Spin conditions in density-matrix bounds: CCS, (6e, 6o)

The model geometry, chosen for the triplet, is linear, with these bond lengths in Å: C1–C2 1.32; C2–S 1.57. H is the Coulomb Hamiltonian of 6 electrons in the 6 natural orbitals of a CASSCF/def2-TZVP solution, averaged equally over ³A₂ and ¹A₂, with 11 inner orbitals (9 a₁, 1 b₁, 1 b₂) kept full. This finite model is defined by its integrals in double precision, and its lower bounds say nothing about the continuum.

Orbitals (C2v labels; main atomic weights):
1 (b₁), 2 (b₂): π(C2–S); S 3p 51%, C2 2p 40%
3 (b₁), 4 (b₂): mixed π; C1 2p 41%, S 3p 40%
5 (b₁), 6 (b₂): π*(C1–C2); C1 2p 48%, C2 2p 40%

The determinant Φ with occupations |221100⟩ and unpaired spins up lies at −473.1396 hartree. E is H's lowest triplet eigenvalue, in millihartree (mEh) from there, and −E will be called the correlation energy. How much does each way of imposing the spin tighten the lower bound, and can the bounds order the triplet and the singlet of this H?

Energy bounds are rounded outwards (lower ones down, upper ones up). The gaps and percentages that follow come from the printed numbers.

⟨H⟩ is linear in the one- and two-electron density matrices (the moments), so its minimum under conditions that every state obeys is a lower bound, here certified in interval arithmetic. The minimizing moments are called the optimum. With annihilators a, occupations n = a†a and their total N, ⟨B†B⟩ ≥ 0 for any linear combination B of monomials aa (D), a†a† (Q) or a†a (G). For aaa (T1) or a†aa (T2), the three-electron terms cancel in ⟨B†B + BB†⟩ ≥ 0. T2′ is ⟨B†B + CC†⟩ ≥ 0, where C is of type a†aa and B adds single annihilators to it.

Full CI (99 ³A₂ functions) gives a state Ψ with the leading weights |221100⟩ 0.912, |112200⟩ 0.021, |121110⟩ 0.0085, |211101⟩ 0.0085, |220011⟩ 0.0069, |111111⟩ 0.0068 and occupations 1.936, 1.936, 1.015, 1.015, 0.049, 0.049. Ψ proves E ≤ −68.496 and is numerically exact, so a lower bound's gap to that is its own slack. The lowest singlet (¹A₂, led by |221100⟩ 0.898, |112200⟩ 0.038) is at most −49.700, the lowest quintet (⁵A₂, led by |121110⟩ 0.463, |211101⟩ 0.463) is at most 220.5 and the lowest septet (⁷A₂, led by |111111⟩ 1.00) is at most 600.5.

With only ⟨X(N − 6)⟩ = 0, for X = 1 or a†a, every spin is admitted. ⟨X(S_z − 1)⟩ = 0 admits every S ≥ 1. ⟨S²⟩ = 2 on spin-averaged moments admits mixtures, such as 2/3 singlet and 1/3 quintet (2/3×0 + 1/3×6 = 2). Those trial states give 2/3×(−49.700) + 1/3×220.5 ≈ 40.4, which is above E, so this mixture does no harm. One can also fix ⟨S²⟩ together with any S_z of the triplet. In the top component, S_z = 1, which is Ψ's and has 4 ↑ and 2 ↓ electrons, ⟨S₋S₊⟩ = 2 − 1×2 = 0, so ⟨XS₊⟩ = 0 as well.

Lower bounds on E, with gaps over the correlation energy:
imposed | moments | DQG | DQG+T1 | DQG+T1+T2′ | seconds | ⟨S²⟩ at DQG
no spin | 201 | −95.3 (39%) | −82.50 (20%) | −71.20 (3.9%) | 0.04/0.07/0.4 | 1.61
S², averaged | 201 | −87.30 (27%) | −81.36 (19%) | −71.19 (3.9%) | 0.04/0.07/0.4 | 2.00
S_z = 1 alone | 498 | −72.70 (6.1%) | −70.80 (3.4%) | −68.973 (0.70%) | 0.1/0.3/1.9 | 2.00
S², S_z = 0 | 498 | −86.29 (26%) | −78.60 (15%) | −70.340 (2.7%) | 0.1/0.2/1.6 | 2.00
S², S_z = 1, S₊ | 498 | −72.62 (6.0%) | −70.77 (3.3%) | −68.925 (0.63%) | 0.2/0.3/1.9 | 2.00

The top component closes 78% of the averaged DQG gap.

With S_z = 1 alone, the DQG optimum breaks ⟨XS₊⟩ = 0 for X = a†₄↓a₄↑.
term of XS₊ | Ψ | that optimum
a†₁↑a†₄↓a₄↑a₁↓ | 0.000 | −0.001
a†₂↑a†₄↓a₄↑a₂↓ | −0.003 | −0.003
a†₃↑a†₄↓a₄↑a₃↓ | 0.001 | 0.003
n₄↓ − n₄↑n₄↓ | 0.006 | 0.010
a†₄↓a†₅↑a₅↓a₄↑ | 0.000 | 0.000
a†₄↓a†₆↑a₆↓a₄↑ | −0.004 | −0.004
sum | 0.000 | 0.005

Even in the top component, the DQG optimum violates T1, for example on orbitals 1 [π(C2–S)], 3 [mixed π] and 5 [π*(C1–C2)]. Take B₁ = a₃↓a₁↓a₁↑ and B₂ = a₅↓a₁↓a₁↑ (braces are anticommutators).
rounded mean of | Ψ | DQG
{B₁†, B₁} = n₁↑n₁↓n₃↓ + (1−n₁↑)(1−n₁↓)(1−n₃↓) = 1 − n₁↑ − n₁↓ − n₃↓ + n₁↑n₁↓ + n₁↑n₃↓ + n₁↓n₃↓ | 0.00533 | 0.00692
{B₂†, B₂} = n₁↑n₁↓n₅↓ + (1−n₁↑)(1−n₁↓)(1−n₅↓) | 0.00215 | 0.00250
{B₁†, B₂} = [n₁↑n₁↓ − (1−n₁↑)(1−n₁↓)]a†₃↓a₅↓ = −(1 − n₁↑ − n₁↓)a†₃↓a₅↓ | 0.00299 | 0.00439
In the last column the cross term's size exceeds the Cauchy–Schwarz limit √(0.00692×0.00250) = 0.00416. For B = B₁ − 2B₂, ⟨B†B + BB†⟩ = 0.00692 + 4×0.00250 − 4×0.00439 = −0.00064, against 0.00197 in Ψ. Alone, this 2×2 block gains next to nothing.

There too, the DQG optimum violates T2, for example on orbitals 1, 2 [π(C2–S)], 3, 4 [mixed π] and 5, 6 [π*(C1–C2)]. Take B₁ = a†₃↓a₆↑a₄↓, B₂ = a†₅↓a₆↓a₆↑ and B₃ = a†₁↓a₆↑a₂↓.
rounded mean of | Ψ | DQG
{B₁†, B₁} = (1−n₃↓)n₄↓n₆↑ + n₃↓(1−n₄↓)(1−n₆↑) = n₃↓ − n₃↓n₄↓ − n₃↓n₆↑ + n₄↓n₆↑ | 0.0161 | 0.0204
{B₂†, B₂} = (1−n₅↓)n₆↑n₆↓ + n₅↓(1−n₆↑)(1−n₆↓) | 0.0171 | 0.0197
{B₃†, B₃} = (1−n₁↓)n₂↓n₆↑ + n₁↓(1−n₂↓)(1−n₆↑) | 0.0161 | 0.0143
{B₁†, B₂} = −[n₆↑ + (1−n₆↑)]a†₄↓a†₅↓a₆↓a₃↓ = −a†₄↓a†₅↓a₆↓a₃↓ | −0.0021 | −0.0025
{B₁†, B₃} = [n₆↑ + (1−n₆↑)]a†₁↓a†₄↓a₃↓a₂↓ = a†₁↓a†₄↓a₃↓a₂↓ | 0.0104 | 0.0126
{B₂†, B₃} = −[n₆↑ + (1−n₆↑)]a†₁↓a†₆↓a₅↓a₂↓ = −a†₁↓a†₆↓a₅↓a₂↓ | 0.0106 | 0.0116
For B = 2B₁ + 2B₂ − 3B₃, the last column gives ⟨B†B + BB†⟩ = 4×0.0204 + 4×0.0197 + 9×0.0143 − 8×0.0025 − 12×0.0126 − 12×0.0116 = −0.0213, against 0.0089 in Ψ. Alone, this 3×3 block gains next to nothing.

With averaged moments, the DQG optimum violates T1, for example on orbitals 1, 2 [π(C2–S)], 3, 4 [mixed π] and 5, 6 [π*(C1–C2)]. Take B₁ = a₅↓a₄↑a₂↑, B₂ = a₆↑a₄↑a₁↓ and B₃ = a₆↑a₃↓a₂↑.
rounded mean of | averaged Ψ | DQG
{B₁†, B₁} = n₂↑n₄↑n₅↓ + (1−n₂↑)(1−n₄↑)(1−n₅↓) = 1 − n₂↑ − n₄↑ − n₅↓ + n₂↑n₄↑ + n₂↑n₅↓ + n₄↑n₅↓ | 0.013 | 0.018
{B₂†, B₂} = n₁↓n₄↑n₆↑ + (1−n₁↓)(1−n₄↑)(1−n₆↑) | 0.012 | 0.011
{B₃†, B₃} = n₂↑n₃↓n₆↑ + (1−n₂↑)(1−n₃↓)(1−n₆↑) | 0.008 | 0.002
{B₁†, B₂} = [n₄↑ + (1−n₄↑)]a†₂↑a†₅↓a₆↑a₁↓ = a†₂↑a†₅↓a₆↑a₁↓ | −0.006 | −0.013
{B₁†, B₃} = [n₂↑ + (1−n₂↑)]a†₄↑a†₅↓a₆↑a₃↓ = a†₄↑a†₅↓a₆↑a₃↓ | 0.005 | 0.008
{B₂†, B₃} = [n₆↑ + (1−n₆↑)]a†₁↓a†₄↑a₃↓a₂↑ = a†₁↓a†₄↑a₃↓a₂↑ | 0.003 | 0.006
For B = B₁ + B₂ − B₃, the last column gives ⟨B†B + BB†⟩ = 0.018 + 0.011 + 0.002 − 2×0.013 − 2×0.008 − 2×0.006 = −0.023, against 0.005 in the averaged Ψ.

The singlet is bounded with averaged moments and ⟨S²⟩ = 0. With the top component's bounds and the two trial energies, that encloses its height above the triplet.
conditions | singlet ≥ | at least | at most
DQG | −77.8 | −77.8 − (−68.496) = −9.304 | −49.700 − (−72.62) = 22.920
DQG+T1 | −62.24 | −62.24 − (−68.496) = 6.256 | −49.700 − (−70.77) = 21.070
DQG+T1+T2′ | −52.69 | −52.69 − (−68.496) = 15.806 | −49.700 − (−68.925) = 19.225
DQG+T1 proves that the triplet is the lower of the two in these orbitals, and the last rung pins the splitting to a width of 3.419, or 18% of the trial energies' difference.